Weighted clusters for the spin-1/2 XY model on a modulated honeycomb lattice, J = (1, −0.4), Δ = 0

Spins 1/2 sit on an infinite honeycomb lattice with a periodic pattern of couplings. Its 2D cell has eight sites (A1 to A6, B1, B2), and A4(0,−1) is A4 shifted by (0,−1) cells. Each cell's twelve bonds form two symmetry classes:
class 1, J₁ = 1: A1–B1, A2–B1, A3–B2, A4–B2, A5–B1, A6–B2 (making three-arm stars)
class 2, J₂ = −0.4: A1–A4(0,−1), A1–A6, A2–A3, A2–A4(−1,0), A3–A5(0,1), A5–A6(−1,0) (making hexagons)
H = Σ J (SˣᵢSˣⱼ + SʸᵢSʸⱼ + Δ SᶻᵢSᶻⱼ) counts each bond once, with Δ = 0 and ħ = 1. Bound the ground-state energy per site, e.

Bounds are rounded outwards (lower ones down, upper ones up). Unless stated otherwise, gaps and percentages come from the printed numbers.

Let t₁, t₂ be the means of ⟨SˣSˣ + SʸSʸ⟩ over each class and z₁, z₂ those of ⟨SᶻSᶻ⟩ over each class. Then e = 0.75 t₁ − 0.3 t₂. One bond splits by its total Sᶻ, with levels −0.5, 0.5, 0 in class 1; −0.2, 0.2, 0 in class 2. Term by term, e ≥ −(3/4) × 0.5 − (3/4) × 0.2 = −0.5250.

Any state bounds e from above. These repeat a unit along the given cell vectors, perhaps with commuting or disjoint gates on top, so that interval arithmetic can evaluate them on the infinite lattice.
optimized unit | repeated by | e ≤
eight unentangled spins | (1,0) (0,1) | −0.2625 + 10⁻⁶
eight spins with 12 commuting gates exp(−iθSᶻSᶻ), one a bond, in local axes | (1,0) (0,1) | −0.2976
one 16-site cluster | (1,0) (1,−2) | −0.3002
one 16-site cluster joined by four 4-site gates | (1,0) (1,−2) | −0.3029

For Anderson's cluster bound, spread one cell's total couplings, 6 for t₁, −2.4 for t₂, 0 for z₁ and 0 for z₂, over the matching terms in a cluster, to make an operator W. Averaged over its symmetry copies, ⟨W⟩ = 8e in the ground state, so e ≥ λ/8 for its lowest eigenvalue λ. The weights can be tuned, and other terms added with weights that cancel over equivalent places, since neither changes that average. These are six of 50 clusters tried with tuned weights, each the best trade-off of bound and simplicity in its size range, except V, picked as a weaker contrast:
I, A1 with its three neighbours and two further sites: A1, B1, A6, A4(0,−1), A2, A5
II, B1 with its three neighbours and four further sites: B1, A1, A2, A5, A4(−1,0), A6(−1,0), A3, A3(0,−1)
III, B1 with its three neighbours and six further sites: B1, A1, A2, A5, A3, A6, A3(0,−1), A4(−1,0), A4(0,−1), A6(−1,0)
IV, a hexagon with its six neighbours: A1, A6, B2, A3, A2, B1, A4, A5, A4(−1,0), A4(0,−1), A5(1,0), A5(0,1)
V, a class-2 hexagon with its six neighbours: A1, A6, A5(1,0), A3(1,−1), A2(1,−1), A4(0,−1), B1, B2, B1(1,0), B2(0,−1), B1(1,−1), B2(1,−1)
VI, a hexagon with its six neighbours and two further sites: A1, A6, B2, A3, A2, B1, A4, A5, A5(1,0), A5(0,1), A4(−1,0), A4(0,−1), A1(0,1), A2(1,0)

The table has certified lower bounds on e, with the number of free weights in brackets. The gap is from a row's best bound to the best trial state's energy, relative to that energy's magnitude, 0.3029.
cluster | sites | bonds by class | equal weights | tuned weights | added pair terms | added four-site terms | gap | seconds
I | 6 | 3+2 | −0.3329 | −0.3281 (2) | −0.3281 (4) | −0.3281 (7) | 8.3% | 0.3
II | 8 | 3+4 | −0.3226 | −0.3206 (4) | −0.3168 (14) | −0.3167 (83) | 4.6% | 1
III | 10 | 3+6 | −0.3165 | none free | −0.3162 (2) | −0.3161 (3) | 4.4% | 0.5
IV | 12 | 6+6 | −0.3198 | −0.3134 (4) | −0.3122 (12) | not run | 3.1% | 2
V | 12 | 6+6 | −0.3899 | none free | none free | none free | 29% | 0.3
VI | 14 | 6+8 | −0.3162 | −0.3119 (12) | −0.3100 (62) | not run | 2.3% | 33
On VI, tuned weights close 32% of the gap from −0.3162 and added pair terms 14%. The 10 sites of III beat the 12 of V by 0.0738.

Number the sites of IV from 1 to 12. Each row's terms share its weight evenly.
for | terms | equal weight | mean in a ground state of that W | tuned weight
t₁ | 1–6, 2–3, 3–4, 5–6 | 4 | −0.282 | 5
t₁ | 3–7, 6–8 | 2 | −0.352 | 1
t₂ | 1–2, 4–5 | −0.8 | 0.220 | −1.8
t₂ | 1–10, 2–11, 4–12, 5–9 | −1.6 | 0.344 | −0.6
z₁ | 1–6, 2–3, 3–4, 5–6 | 0 | −0.064 | −0.7
z₁ | 3–7, 6–8 | 0 | −0.110 | 0.7
z₂ | 1–2, 4–5 | 0 | −0.030 | −0.7
z₂ | 1–10, 2–11, 4–12, 5–9 | 0 | −0.102 | 0.7
Equal weights let t₁ be −0.352 on 3–7 but −0.282 on the equivalent 1–6. Tuning gives these two terms the weights 0.50 and 1.3, and both means become −0.308 in a mixture of the tuned W's lowest states. For total Sᶻ = 0, 1, 2, 3, 4, W's lowest levels are −2.5071, −2.4913, −2.4365, −2.2916, −1.9075, and no other sector goes below the least of them. With these rounded weights, interval Cholesky factorization proves W ≥ −2.5072, so e ≥ −0.3134.

That optimum still tells apart operators that the lattice makes equivalent. Added terms equalize the sets (a), (b) and (c) in turn, each the best of up to four tried, using three of the eight further free weights.
set | added terms | mean just before its turn | weight
(a) | SˣSˣ + SʸSʸ on 1–4, 2–5 | 0.232 | −0.6
(a) | SˣSˣ + SʸSʸ on 7–11, 7–12, 8–9, 8–10 | 0.267 | 0.6
(b) | Sᶻ₁Sᶻ₄, Sᶻ₂Sᶻ₅ | −0.017 | −0.3
(b) | Sᶻ₇Sᶻ₁₁, Sᶻ₇Sᶻ₁₂, Sᶻ₈Sᶻ₉, Sᶻ₈Sᶻ₁₀ | −0.005 | 0.3
(c) | SˣSˣ + SʸSʸ on 1–5, 2–4 | 0.255 | −0.3
(c) | SˣSˣ + SʸSʸ on 1–8, 2–7, 4–7, 5–8 | 0.259 | 0.3
The eight earlier weights are now 4.2, 1.8, −1.1, −1.3, 0.5, −0.5, 0.1, −0.1. With this rounding, W ≥ −2.4986, so e ≥ −0.3124, a gain of 0.001. With unrounded weights, the three steps bring 65%, 29% and 6% of the gain. The table's −0.3122 comes from a separate certificate, with all twelve free weights tuned to seven decimals.

The best lower bound is the table's entry for VI with added pair terms, whose certificate isn't printed. So −0.3100 ≤ e ≤ −0.3029, which is 0.0404 to 0.0475 below the unentangled state's −0.2625. Quantum Monte Carlo on 800 sites at temperature 1/40 gives an uncertified −0.3046 ± 0.0001, 76% of the way from the lower bound to the upper.
uncertified mean | optimum of cluster VI | best trial state | difference × coefficient in e
t₁ | −0.3072 | −0.3050 | 0.0017
t₂ | 0.2651 | 0.2475 | 0.0053
z₁ | −0.0753 | −0.0744 | 0.0000
z₂ | −0.0429 | −0.0347 | 0.0000
The last column adds up to 0.0070, which differs from cluster VI's gap of 0.0071 owing to rounding.

Retuning cluster IV, without added terms, at other values of Δ gives these bounds, beside its uncertified means:
Δ | e ≥ | t₁ | t₂ | z₁ | z₂
−0.6 | −0.2956 | −0.28 | 0.30 | −0.04 | −0.07
−0.4 | −0.2995 | −0.30 | 0.29 | −0.06 | −0.06
−0.2 | −0.3056 | −0.30 | 0.28 | −0.07 | −0.06
0.2 | −0.3227 | −0.31 | 0.27 | −0.08 | −0.04
0.4 | −0.3331 | −0.31 | 0.26 | −0.09 | −0.04
0.8 | −0.3576 | −0.31 | 0.24 | −0.10 | −0.03
Used as a trial state at another Δ, the original ground state has energy e + (0.75 z₁ − 0.3 z₂)(Δ), which can't be below that row's bound. Since e ≤ −0.3029, Δ = 0.8 gives 0.75 z₁ − 0.3 z₂ ≥ (−0.3576 + 0.3029)/0.8 ≥ −0.069 and Δ = −0.6 gives 0.75 z₁ − 0.3 z₂ ≤ (−0.2956 + 0.3029)/(−0.6) ≤ −0.012.